Free energy of the general five-state clock model on the triangular lattice

The infinite triangular lattice has a site at each integer (x,y). Bonds join sites that differ by (1,0), (0,1) or (1,−1). Each site has an arrow at 0 to 4 times 72°. δᵢⱼ is 1 for parallel arrows, aᵢⱼ is 1 for arrows 72° apart, and both are otherwise 0. The Boltzmann weight has a factor (3/4)^δᵢⱼ · (1/2)^aᵢⱼ for each bond. Z sums these weights on a box of N sites with free boundaries. Bound p = lim (ln Z)/N, which is −βf per site.

Bounds are rounded outwards (lower ones down, upper ones up). Gaps and percentages come from the printed numbers.

The best product state found is uniform. By Gibbs–Bogoliubov, p is at least any state's entropy plus its mean log weight, here ln 5 + (3/5) ln(3/4) + (6/5) ln(1/2), so p ≥ 0.6050.

Order the sites by y, then x, and write the weight as a product of one factor W per site, which depends on that site and on a few earlier ones, its shield. Summing over the last site turns its W into a number R(shield), and so on backwards, so each site multiplies Z by between min R and max R. Moving a positive factor from some sites in one W to their translates in another leaves p unchanged, and can make R more even. Site 0 is the origin, and its shield is the first k of 1, 2, … = (−1,0), (1,−1), (0,−1), (2,−1), (3,−1), (−2,0), (4,−1). Shield states are listed up to rotations and reflections of all the spins together.

With nothing moved, only the sites that interact with site 0 matter.
W = (3/4)^(δ₀₁ + δ₀₂ + δ₀₃) · (1/2)^(a₀₁ + a₀₂ + a₀₃), so R(000) = 27/64 + 2×1/8 + 2 = 171/64, R(001) = R(010) = R(011) = 9/32 + 3/16 + 1/2 + 1 + 1/4 = 71/32, R(002) = R(020) = R(022) = 9/16 + 1/8 + 3/4 + 1/2 + 1/4 = 35/16, R(012) = R(014) = R(021) = 2×3/8 + 3/16 + 2×1/2 = 31/16, R(013) = R(023) = R(024) = 2×3/8 + 2×1/4 + 3/4 = 2.
Hence 31/16 ≤ e^p ≤ 171/64, and 0.661 ≤ p ≤ 0.983.

At k = 3, move factors from 1,3 to 0,2 and 2,3 to 0,1.
W = (3/4)^(δ₀₁ + δ₀₂ + δ₀₃) · (1/2)^(a₀₁ + a₀₂ + a₀₃) · (9/8)^(δ₀₁ + δ₀₂ − δ₁₃ − δ₂₃), so R(000) = 2.200, R(001) = 2.293, R(002) = 0.712 + 0.125 + 0.750 + 0.500 + 0.250 = 2.337, R(010) = R(011) = 2.024, R(012) = R(014) = 0.422 + 0.211 + 0.375 + 2×0.500 = 2.008, R(013) = 2.094, R(020) = R(022) = 2.090, R(021) = 2.031, R(023) = R(024) = 2.141.
Hence, rounding outwards, 2.007 ≤ e^p ≤ 2.337, and 0.696 ≤ p ≤ 0.849.

At k = 4, move factors from 1,2 to 0,4; 1,3 to 0,2; 2,3 to 0,1 and 2,4 to 1,0.
W = (3/4)^(δ₀₁ + δ₀₂ + δ₀₃) · (1/2)^(a₀₁ + a₀₂ + a₀₃) · (12/11)^(δ₀₄ − δ₁₂) · (11/10)^(δ₀₁ + δ₀₂ − δ₁₃ − δ₂₃) · (42/43)^(a₀₄ − a₁₂) · (68/69)^(a₀₁ − a₂₄). The 63 sums run from R(0212) = 0.413 + 0.180 + 0.450 + 0.488 + 0.493 = 2.024 to R(0133) = 0.4223 + 0.4162 + 0.2500 + 0.8377 + 0.2464 ≈ 2.173.
Hence, rounding outwards, 2.024 ≤ e^p ≤ 2.173, and 0.705 ≤ p ≤ 0.777.

Next, arbitrary moved factors are optimized for each side separately, the lower one by a local search. The upper bound is then the Markov entropy decomposition, which replaces the entropy per site by that of a site given its shield. Gaps are relative to Δ = p − 0.6051, the gain over uniformly random states, which is 0.148 at the midpoint of the best bounds.
k | shield states | p ≥ | p ≤ | gap/Δ | time
3 | 13 | 0.713 | 0.831 | 80% | 0.06 s
4 | 63 | 0.738 | 0.766 | 19% | 0.08 s
5 | 313 | 0.741 | 0.762 | 14% | 0.1 s
6 | 1,563 | 0.7496 | 0.7552 | 3.8% | 0.6 s
7 | 7,813 | 0.7507 | 0.7546 | 2.6% | 6 s

Adding (2,−1) at k = 4 divides the gap by 4.2, while adding (3,−1) at k = 5 removes 25% of it. The Bethe approximation, 0.7464, lies 2.9% of Δ below the best lower bound. At k = 5, the upper bound is 0.983 with nothing moved, no better with one-site factors, 0.768 with pairs and 0.762 with triples, as with all factors.

The local distribution that attains the k = 7 upper bound has, uncertified, ⟨δᵢⱼ⟩ = 0.240 and ⟨aᵢⱼ⟩ = 0.239, against 0.200 and 0.400 in the product state. With the weight (1/2)^(aᵢⱼ) changed to w^(aᵢⱼ), the bounds on p are these.
w | product state ≥ | k = 5 ≥ | k = 5 ≤
1/5 | 0.280 | 0.318 | 0.459
1/3 | 0.354 | 0.492 | 0.562
2/5 | 0.426 | 0.583 | 0.633
1/2 | 0.605 | 0.741 | 0.762
3/5 | 0.823 | 0.8968 | 0.9039
2/3 | 0.950 | 0.9971 | 1.0007
4/5 | 1.169 | 1.1884 | 1.1903